He₂³⁺ at a bond length of 1 in a spheroidal cavity: from a local energy fitted at a few configurations to a proof

An electron moves around two fixed nuclei on the z axis: A, of charge 2, at z = −0.5, and B, of charge 2, at z = 0.5. Its distances are a from A and b from B. A hard wall confines it to a + b ≤ 4. E is the ground-state energy. In atomic units, without the constant Coulomb energy between A and B,
  H = −∇²/2 + V, with V = −2/a − 2/b.
A large variational calculation gives E ≈ −4.38138 (computed). The task is to prove a lower bound without a basis set.

Use the prolate spheroidal coordinates λ = a + b and μ = a − b, and let p = λ² − μ², so that 1 ≤ λ ≤ 4, −1 ≤ μ ≤ 1 and V = −8λ/p. The lowest state is unique and has no nodes, so it is a function of λ and μ that is even in μ. With Δ = ∇²,
  |∇λ|² = 4(λ² − 1)/p, |∇μ|² = 4(1 − μ²)/p, ∇λ·∇μ = 0, Δλ = 8λ/p, Δμ = −8μ/p.

The local energy of φ = exp(−S) is
  W = Hφ/φ = V + ΔS/2 − |∇S|²/2.
For any state ψ of this form, integration by parts gives ⟨ψ|H − W|ψ⟩ = ∫|∇ψ − ψ∇φ/φ|²/2 ≥ 0, so E ≥ inf W (Barta's inequality). Here S must be finite inside the region. It may have cusps, but no kink across a surface, which would add a delta function to W. It is easy to choose the coefficients that maximize the lowest W on a sample of configurations, but that proves nothing, since the optimum tends to push W down wherever it is not sampled. So minimize W numerically to find a counterexample, a simple configuration where W is lower, add it to the sample, and optimize again. The coefficients are rounded one at a time, optimizing the rest again. Rounding can lower W a little. The final bound is a round number just below inf W, and its gap to E comes from the printed numbers. Where W can diverge, the constraint is that its leading coefficient is not negative. Limits are for ε → 0⁺.

Take S = αλ + β ln(4 − λ) + γμ² + δ ln(1 + μ²) + η ln(3 + λ²), for which
  W = 4γ(1 − μ²)/p + 4(α − 2)λ/p − 8γμ²/p + 4δ(1 − μ²)/(p(1 + μ²)) − 8δμ²/(p(1 + μ²)) − 8δμ²(1 − μ²)/(p(1 + μ²)²) + 4η(λ² − 1)/(p(3 + λ²)) + 8ηλ²/(p(3 + λ²)) − 8ηλ²(λ² − 1)/(p(3 + λ²)²) − 4βλ/(p(4 − λ)) − 2β(λ² − 1)/(p(4 − λ)²) − 2(α + 2ηλ/(3 + λ²) − β/(4 − λ))²(λ² − 1)/p − 2(1 − μ²)(2γμ + 2δμ/(1 + μ²))²/p.
The last three terms of S were picked by scanning about 30 simple ones, with constants sized from the variational wave function. That scan already optimized S over all configurations, and proved E ≥ −4.416 with
  S = 1.064λ − 0.326 ln(4 − λ) − 0.301μ² − 0.11 ln(1 + μ²) + 0.27 ln(3 + λ²).
Here the coefficients are found again from a sample, and the known optimum's gap to E sets how finely to round, and when to stop.

Begin with a sample of typical configurations, drawn at random from the variational wave function and moved to the nearest points of a coarse grid:
  λ = 1.5, μ = 0.5 (0.50 from B): W ≈ −6 + 3α − 1.4β + 0.5γ − 0.08δ + 1.782η − (1.118α − 0.4472β + 0.6389η)² − (0.866γ + 0.6928δ)²
  λ = 1.1, μ = 0 (in the midplane): W ≈ −7.2727 + 3.6364α − 1.2952β + 3.3058γ + 3.3058δ + 1.9703η − (0.58916α − 0.20316β + 0.30787η)²
  λ = 1.1, μ = 0.5 (0.30 from B): W ≈ −9.1667 + 4.5833α − 1.6325β + 1.0417γ − 0.16667δ + 2.4835η − (0.66144α − 0.22808β + 0.34564η)² − (1.25γ + δ)²
  λ = 1.1, μ = 1 (on the axis, 0.050 from B): W ≈ −41.905 + 20.952α − 7.4628β − 38.095γ − 19.048δ + 11.353η − (1.4142α − 0.48766β + 0.73902η)²
  λ = 2, μ = 1 (on the axis, 0.50 from B): W = −2α² + 2αβ − 16αη/7 − β²/2 + 8βη/7 − 32η²/49 + 8α/3 − 11β/6 − 8γ/3 − 4δ/3 + 212η/147 − 16/3
  λ = 3, μ = 0.5 (1.3 from B): W ≈ −2.743 + 1.371α − 3.2β + 0.1143γ − 0.01829δ + 0.5333η − (1.352α − 1.352β + 0.6761η)² − (0.414γ + 0.3312δ)²

Round 1. The best coefficients for the sample are about η = 0.33, δ = −0.1, γ = −0.299, β = −0.334 and α = 1.0226, and the lowest W in it is then −4.386.
A counterexample is λ = 1 + ε, μ = 1 (at B), where
  εW → 2α − 2β/3 − 4γ − 2δ + η − 4.
With these coefficients that is −0.0061, so W → −∞. Add it to the sample.

Round 2. The best coefficients for the sample are about η = 0.35, δ = −0.098, γ = −0.302, β = −0.333 and α = 1.0127, and the lowest W in it is then −4.388.
A counterexample is λ = 1, μ = 0.97 (between A and B, 0.015 from B), where
  W ≈ −135.364 + 67.6819α − 22.5606β − 123.364γ − 65.5582δ + 33.8409η − (2.74357γ + 1.41356δ)².
With these coefficients that is −4.720. Add it to the sample.

Round 3. The best coefficients for the sample are about η = 0.4, δ = −0.096, γ = −0.3062, β = −0.329 and α = 0.9885, and the lowest W in it is then −4.390.
A counterexample is λ = 1, μ = 0.9 (between A and B, 0.050 from B), where
  W ≈ −42.1053 + 21.0526α − 7.01754β − 30.1053γ − 18.6107δ + 10.5263η − (2.54558γ + 1.4064δ)².
With these coefficients that is −4.607. Add it to the sample.

Round 4. The best coefficients for the sample are about η = 0.18, δ = −0.124, γ = −0.284, β = −0.304 and α = 1.1228, and the lowest W in it is then −4.397.
A counterexample is λ = 1.2, μ = 0.9 (0.15 from B), where
  W ≈ −15.238 + 7.619α − 2.8993β − 9.0794γ − 5.6128δ + 4.3395η − (1.1819α − 0.4221β + 0.63885η)² − (1.398γ + 0.77235δ)².
With these coefficients that is −4.455. Add it to the sample.

Round 5. The best coefficients for the sample are about η = 0.3, δ = −0.112, γ = −0.296, β = −0.309 and α = 1.0553, and the lowest W in it is then −4.397.
A counterexample is λ = 1, μ = 0.8 (between A and B, 0.10 from B), where
  W ≈ −22.222 + 11.111α − 3.7037β − 10.222γ − 8.1367δ + 5.5556η − (2.2627γ + 1.3797δ)².
With these coefficients that is −4.428. Add it to the sample.

Round 6. The best coefficients for the sample are about η = 0.28, δ = −0.115, γ = −0.2942, β = −0.304 and α = 1.0691, and the lowest W in it is then −4.398.
A counterexample is λ = 1.6, μ = 0.8 (0.40 from B), where
  W ≈ −6.6667 + 3.3333α − 1.671β − 1.9167γ − 1.5256δ + 1.9647η − (1.2748α − 0.53115β + 0.73367η)² − (0.9798γ + 0.59744δ)².
With these coefficients that is −4.425. Add it to the sample.

Round 7. The best coefficients for the sample are about η = 0.11, δ = −0.093, γ = −0.314, β = −0.343 and α = 1.1406, and the lowest W in it is then −4.411.
A counterexample is λ = 1.2, μ = 0.8 (0.20 from B), where
  W ≈ −12 + 6α − 2.2832β − 4.6γ − 3.6615δ + 3.4173η − (1.0488α − 0.37457β + 0.56692η)² − (1.5179γ + 0.92554δ)².
With these coefficients that is −4.453. Add it to the sample.

Round 8. The best coefficients for the sample are about η = 0.25, δ = −0.091, γ = −0.319, β = −0.331 and α = 1.0722, and the lowest W in it is then −4.412.
A counterexample is λ = 1, μ = 0.7 (between A and B, 0.15 from B), where
  W ≈ −15.686 + 7.8431α − 2.6144β − 3.6863γ − 4.2397δ + 3.9216η − (1.9799γ + 1.3288δ)².
With these coefficients that is −4.436. Add it to the sample.

Round 9. The best coefficients for the sample are about η = 0.25, δ = −0.1, γ = −0.3116, β = −0.329 and α = 1.074, and the lowest W in it is then −4.413.
A counterexample is λ = 3.1, μ = 0.7 (1.2 from B), where
  W ≈ −2.7193 + 1.3596α − 3.8418β − 0.20614γ − 0.23709δ + 0.51152η − (1.3741α − 1.5268β + 0.67561η)² − (0.4682γ + 0.31423δ)².
With these coefficients that is −4.420. Add it to the sample.

Round 10. The best coefficients for the sample are about η = 0.25, δ = −0.1, γ = −0.312, β = −0.323 and α = 1.076, and the lowest W in it is then −4.414.
A counterexample is λ = 1.4, μ = 0.7 (0.35 from B), where
  W ≈ −7.619 + 3.81α − 1.658β − 1.279γ − 1.471δ + 2.261η − (1.143α − 0.4396β + 0.6452η)² − (1.166γ + 0.7827δ)².
With these coefficients that is −4.418. Add it to the sample.

Round 11. The best coefficients for the sample are about η = 0.26, δ = −0.11, γ = −0.3014, β = −0.327 and α = 1.0685, and the lowest W in it is then −4.414.
No configuration is much lower now. With S = 1.0685λ − 0.327 ln(4 − λ) − 0.3014μ² − 0.11 ln(1 + μ²) + 0.26 ln(3 + λ²), the inequality W ≥ −4.416, with its denominators cleared, was verified rigorously for all configurations by Bernstein subdivision. That proves E ≥ −4.416, which leaves a gap of 0.035 to the computed E. This bound is the same as the one that the scan had already proved. Without rounding, the lowest W in the sample could reach −4.413 (computed). So no coefficients can give more than about that, and the rest of the gap needs more terms.